A four-state model of the π population of N1 in 1,2,4,5-tetrazine, bounded by hand

1,2,4,5-Tetrazine, C₂H₂N₄, is the planar ring N–N–CH–N–N–CH, numbered 1 to 6 in that order. The ring atoms lie on a circle in the yz plane, with z pointing from its centre to the middle of N1–N2 and numbers increasing from +z towards +y, and outside bonds are radial. Its bonds, and their symmetric copies, are N1–N2 = 1.31, N2–C3 = 1.33 and C–H = 1.09 Å. Take the Coulomb Hamiltonian Ĥ of 6 π electrons (36 more are frozen) in 6 orbitals: π₁² π₂² π₃² of Hartree–Fock (RHF) in cc-pVDZ, and the 3 virtual π combinations closest to the STO-3G space. A is the π population of N1, the number of electrons in its atomic orbital, averaged over its D₂h images. Atomic orbitals are the valence STO-3G functions, projected on the active orbitals and Löwdin-orthogonalized.

Keep only the RHF determinant Φ and the normalized parts π₂² → π₄² of ĤΦ, π₃ → π₆ of AΦ and π₂ π₃ → π₄ π₅ of ĤΦ. In that order, rounding defines a finite model. With rows separated by semicolons, the energy above Φ's, in 0.01 Eh, is
H = [0, 10, 0, 11; 10, 67, 0, −1; 0, 0, 58, 4; 11, −1, 4, 79],
and A = 1.037 + 0.01B, with
B = [0, 0, 17, 0; 0, 0, 0, 0; 17, 0, 6, 0; 0, 0, 0, −2].
Enclose ⟨B⟩ in the lowest eigenvector ψ of H, whose eigenvalue is E₀. Bounds are rounded outwards.

The bounds on s² and 2sΔ, and the second proof's energy U, are rounded up before they are used. Widths and the percentage come from the printed numbers.

Without its first row and column, H has Gershgorin discs that start at 67 − 1 = 66, 58 − 4 = 54 and 79 − 1 − 4 = 74. By interlacing, its second eigenvalue is at least β = 54. The discs of B give −17 ≤ B ≤ 23. A trial vector with mean energy U and variance σ² is within an angle of ψ whose sine s obeys s² ≤ σ²/(σ² + (β − U)²). If B has mean b and variance Δ² in it, splitting ψ along and across it gives b − 2sΔ − s²(b + 17) ≤ ⟨B⟩ ≤ b + 2sΔ + s²(23 − b).

Φ itself has U = b = 0, σ² = 10² + 11² = 221 and Δ² = 17² = 289. So s² ≤ 221/(221 + 54²) ≈ 0.0705, 2sΔ ≤ 9.03, and ⟨B⟩ lies in [−11, 11].

First-order perturbation theory gives (1, −10/67, 0/58, −11/79), and 20 times that rounds to v = (20, −3, 0, −3). Then v·v = 418, Hv = (−63, 2, −12, −14) and Bv = (0, 0, 340, 6), so U = −1224/418 ≈ −2.92823, σ² = 4313/418 − U² ≈ 1.7437, b = −18/418 ≈ −0.043 and Δ² = 115636/418 − b² ≈ 276.6. So s² ≤ 1.7437/(1.7437 + 56.928²) ≈ 0.000538, 2sΔ ≤ 0.772, and ⟨B⟩ lies in [−0.9, 0.8].

Correcting each entry but the first by its residual over H_ii − U gives (20, −3 + 6.8/69.9, 12/60.9, −3 + 22.8/81.9), and 5 times that rounds to v = (100, −15, 1, −14). Then v·v = 10422, Hv = (−304, 9, 2, 13) and Bv = (17, 0, 1706, 28), so U = −30715/10422 ≈ −2.947131, σ² = 92670/10422 − U² ≈ 0.20619, b = 3014/10422 ≈ 0.289 and Δ² = 2911509/10422 − b² ≈ 279.3. So s² ≤ 0.20619/(0.20619 + 56.947²) ≈ 6.36×10⁻⁵, 2sΔ ≤ 0.267, and ⟨B⟩ lies in [0.02, 0.56].

A second proof needs no gap. If H + λB − L is positive, its mean in ψ gives λ⟨B⟩ ≥ L − E₀ ≥ L − U, with U = −2.9471 from the last v. Each L is just under the lowest eigenvalue of H + λB, found numerically, at the best of 12 round λ of each sign. For λ = 0.02 and L = −2.9466 that matrix is [2.9466, 10, 0.34, 11; 10, 69.9466, 0, −1; 0.34, 0, 61.0666, 4; 11, −1, 4, 81.9066]. Eliminating from the last row up, exactly but shown rounded, leaves [1.46931, 10.1343, −0.1972; 10.1343, 69.93439, 0.04884; −0.1972, 0.04884, 60.87126], then [1.46867, 10.13446; 10.13446, 69.93435], and finally 1.46867 − 10.13446²/69.93435 ≈ 5×10⁻⁵. All pivots are positive, so ⟨B⟩ ≥ (−2.9466 + 2.9471)/0.02 = 0.025.

For λ = −0.02 and L = −2.9569 that matrix is [2.9569, 10, −0.34, 11; 10, 69.9569, 0, −1; −0.34, 0, 60.8369, 4; 11, −1, 4, 81.9969]. Eliminating from the last row up, exactly but shown rounded, leaves [1.48123, 10.13415, −0.87661; 10.13415, 69.9447, 0.04878; −0.87661, 0.04878, 60.64177], then [1.46856, 10.13486; 10.13486, 69.94467], and finally 1.46856 − 10.13486²/69.94467 ≈ 4×10⁻⁵. All pivots are positive, so ⟨B⟩ ≤ (−2.9569 + 2.9471)/(−0.02) = 0.49.

The second proof's interval is 1.2 times narrower than the first proof's best. Together they put ⟨B⟩ in [0.025, 0.49], and this model's ⟨A⟩ in [1.03725, 1.0419]. Diagonalization (uncertified) gives E₀ = −2.9499, a second eigenvalue of 57.3 against β = 54, and ⟨B⟩ = 0.257, of whose size the width is 181%. With all ¹Ag states of these orbitals, ⟨A⟩ would be 1.032; the bounds cover neither the truncation nor the rounding.